A one-dimensional mixture of three Bose gases with contact repulsion

Spinless particles fill an infinite line, with ħ = 1, total density 1 and pair potentials λc δ(x − x′). We bound the ground-state energy per particle, E, at λ = 0.05, 0.2, 1 and 5.

Species | Density | Mass | c with A | c with B | c with C
A (boson) | 0.1 | 1 | 5 | 2 | 3
B (boson) | 0.4 | 1 | 2 | 2 | 2
C (boson) | 0.5 | 1 | 3 | 2 | 6

Bounds on E and e(γ) are rounded outwards (lower ones down, upper ones up). Gaps come from the printed numbers.

A Lieb–Liniger gas of density n, inverse mass μ and coupling g has the energy density μn³e(γ)/2, with γ = g/(μn). Here e rises from γ at weak coupling to π²/3, and is enclosed from its integral equation, at the unrounded γ. The lowest state of any symmetry is bosonic, so this is a lower bound for any set of species that share μ and g. Split H into such pieces, where the μ's of those that hold a species add to at most its 1/mass, and the g's of those that hold a pair to at most its λc. The pieces' energies add to a lower bound.

λ | Piece | n | μ | g | γ | e(γ) ≥ | Energy
0.05 | ABC | 1 | 0.51 | 0.1 | 0.196 | 0.1617 | 0.04123
0.05 | AC | 0.6 | 0.14 | 0.05 | 0.595 | 0.4230 | 0.00640
0.05 | A | 0.1 | 0.35 | 0.1 | 2.86 | 1.313 | 0.00023
0.05 | C | 0.5 | 0.35 | 0.15 | 0.857 | 0.5671 | 0.01241
So E ≥ 0.0602.
0.2 | ABC | 1 | 0.55 | 0.4 | 0.727 | 0.4978 | 0.13690
0.2 | AC | 0.6 | 0.14 | 0.2 | 2.38 | 1.175 | 0.01777
0.2 | A | 0.1 | 0.31 | 0.4 | 12.9 | 2.481 | 0.00038
0.2 | C | 0.5 | 0.31 | 0.6 | 3.87 | 1.557 | 0.03017
So E ≥ 0.1852.
1 | ABC | 1 | 0.87 | 2 | 2.30 | 1.149 | 0.4998
1 | AC | 0.6 | 0.12 | 1 | 13.9 | 2.526 | 0.0327
1 | A | 0.1 | 0.01 | 2 | 2000 | 3.283 | 0.00002
1 | C | 0.5 | 0.01 | 3 | 600 | 3.268 | 0.0020
So E ≥ 0.534.
5 | ABC | 1 | 1 | 10 | 10.0 | 2.310 | 1.1550
So E ≥ 1.155. Unused coupling: AA 15, AC 5, CC 20.

From above, a group of species shares one Lieb–Liniger wavefunction, with μ averaged over its particles and g over its pairs. Groups that overlap are independent, and add the mean field λc n n′ for each two of their species.

λ | Group | n | μ | g | γ | e(γ) ≤ | Energy
0.05 | AB | 0.5 | 1 | 0.106 | 0.212 | 0.1735 | 0.01084
0.05 | C | 0.5 | 1 | 0.3 | 0.600 | 0.4259 | 0.02662
Mean field adds 0.02750, so E ≤ 0.0650.
0.2 | AC | 0.6 | 1 | 37/36 | 1.71 | 0.9462 | 0.10219
0.2 | B | 0.4 | 1 | 0.4 | 1.00 | 0.6393 | 0.02046
Mean field adds 0.09600, so E ≤ 0.2187.
1 | ABC | 1 | 1 | 3.13 | 3.13 | 1.386 | 0.6930
So E ≤ 0.693.
5 | ABC | 1 | 1 | 15.65 | 15.7 | 2.597 | 1.2985
So E ≤ 1.299.

Method | λ = 0.05 | λ = 0.2 | λ = 1 | λ = 5
E ≥, pieces of one species (0.03 s per λ) | 0.0336 | 0.0954 | 0.210 | 0.284
E ≥, pieces of up to two species (0.06 s) | 0.0563 | 0.1691 | 0.442 | 0.870
E ≥, pieces of up to three species (0.06 s) | 0.0602 | 0.1852 | 0.534 | 1.155
E ≤, all independent | 0.0652 | 0.2215 | 0.841 | 3.435
E ≤, one group | 0.0660 | 0.2205 | 0.693 | 1.299
E ≤, all apart | 0.0817 | 0.2610 | 0.748 | 1.317
E ≤, best grouping | 0.0650 | 0.2187 | 0.693 | 1.299
best gap/upper bound | 7.4% | 15% | 23% | 11%